Partition function of an Ising antiferromagnet on a small-world ring

Spins σ = ±1 on sites a to k have H = −ΣJσσ′ over 17 bonds.
J = −1: ab, ah, ak, bc, bd, be, bg, cd, de, ef, ej, fg, gh, gk, hi, ij, jk
Bound ln Z at kT = 1.

Bounds are rounded outwards (lower ones down, upper ones up), and the gaps between them come from the printed numbers.

As a trial state, keep only the tree ab, ak, bg, cd, de, ef, ej, fg, gh, ij. Correlations multiply along it, with t = tanh(1) = 0.7616, so the other bonds' J⟨σσ⟩ are: ah via bg, t³; bc via gfed, t⁵; bd via gfe, −t⁴; be via gf, t³; gk via ba, t³; hi via gfej, t⁵; jk via efgba, −t⁶. Gibbs–Bogoliubov adds (3t³ − t⁴ + 2t⁵ − t⁶)/T to 11 ln 2 + 10 ln cosh(1), so ln Z ≥ 13.268. Retuning the tree's correlations gives 14.142, with bg moving most, to −0.996.

If a random tree contains each bond with probability ρ, then H is the mean of tree models with couplings J/ρ, and convexity bounds ln Z from above. With the two trees
ab, ak, bd, be, cd, ej, fg, gh, gk, ij
ah, bc, be, bg, de, ef, gh, gk, hi, jk
equally likely, ln Z ≤ 11 ln 2 + 7 ln cosh(2) + 3 ln cosh(1) ≤ 18.201. Over all 3,385 spanning trees, ρ is the effective resistance: it runs from 300/677 on be to about 0.70 on hi. The unrounded values give 18.046.

Any n sites can hold Σρ ≤ n − 1, and within that limit the best ρ evens out |J|/ρ. The densest part is the whole graph, with Σ|J| = 17 for ten tree bonds. So ln Z ≤ 11 ln 2 + 10 ln cosh(17/10) ≤ 18.022, whatever the signs.

Splitting Z by the relative signs of some spins merges them into one, which feels the sum of their fields. Each line bounds one branch's ln Z with its own best ρ, after any constant ΣJσσ′/T among the merged spins.
b = d: field −a − 2c − 2e − g; −1 + 10 ln 2 + 2 ln cosh(2) + 7 ln cosh(12/7) ≤ 15.953
b = −d: field −a − g; 1 + 10 ln 2 + 8 ln cosh(3/2) ≤ 14.775
b = d = h: field −2a − 2c − 2e − 2g − i; −1 + 9 ln 2 + 8 ln cosh(2) ≤ 15.8384
b = d = −h: field −2c − 2e + i; −1 + 9 ln 2 + 2 ln cosh(2) + 2 ln cosh(3/2) + 3 ln cosh(4/3) + ln cosh(1) ≤ 12.1551
b = −d = h: field −2a − 2g − i; 1 + 9 ln 2 + 3 ln cosh(2) + 4 ln cosh(3/2) ≤ 14.6351
b = −d = −h: field i; 1 + 9 ln 2 + 4 ln cosh(5/4) + 3 ln cosh(1) ≤ 11.0827
b = d = h = f: field −2a − 2c − 3e − 3g − i; −1 + 8 ln 2 + 2 ln cosh(3) + 5 ln cosh(2) ≤ 15.789
b = d = h = −f: field −2a − 2c − e − g − i; −1 + 8 ln 2 + 2 ln cosh(2) + 5 ln cosh(8/5) ≤ 11.930
b = d = −h = f: field −2c − 3e − g + i; −1 + 8 ln 2 + ln cosh(3) + ln cosh(2) + 4 ln cosh(3/2) + ln cosh(1) ≤ 12.036
b = d = −h = −f: field −2c − e + g + i; −1 + 8 ln 2 + ln cosh(2) + 5 ln cosh(7/5) + ln cosh(1) ≤ 10.134
b = −d = h = f: field −2a − e − 3g − i; 1 + 8 ln 2 + ln cosh(3) + 2 ln cosh(2) + 3 ln cosh(5/3) ≤ 14.531
b = −d = h = −f: field −2a + e − g − i; 1 + 8 ln 2 + ln cosh(2) + 5 ln cosh(8/5) ≤ 12.605
b = −d = −h = f: field −e − g + i; 1 + 8 ln 2 + 5 ln cosh(7/5) + ln cosh(1) ≤ 10.809
b = −d = −h = −f: field e + g + i; 1 + 8 ln 2 + 5 ln cosh(7/5) + ln cosh(1) ≤ 10.809
The table sums Z over these branches and those of further splits, giving each its own retuned tree for the lower bound. The spins are picked greedily for the upper bound, in an untimed search. Gaps are relative to ln Z − 11 ln 2, which by enumeration is 6.843.
spins merged | ln Z ≥ | ln Z ≤ | gap | time
bd | 14.338 | 16.222 | 28% | 0.1 s
bdh | 14.356 | 16.127 | 26% | 0.1 s
bdhf | 14.371 | 16.117 | 26% | 0.3 s
bdhfj | 14.461 | 16.074 | 24% | 0.4 s
bdhfjk | 14.467 | 14.468 | 0.015% | 0.06 s

Of two rings of 3 bonds, all are frustrated; of five rings of 4 bonds, none is frustrated. Enumeration gives the levels −13 (×2), −11 (×10), −9 (×38), −7 (×86), … and ln Z = 14.468. Bethe's choice ρ = 1 gives 14.999, which the bounds already show to be too high. At other temperatures, without branching, ln Z is bounded as follows.
T | tree ≥ | exact | reweighted ≤
4 | 7.94 | 8.13 | 8.51
2 | 9.09 | 9.59 | 10.88
1/2 | 26.78 | 26.79 | 34.71
1/4 | 52.69 | 52.69 | 68.70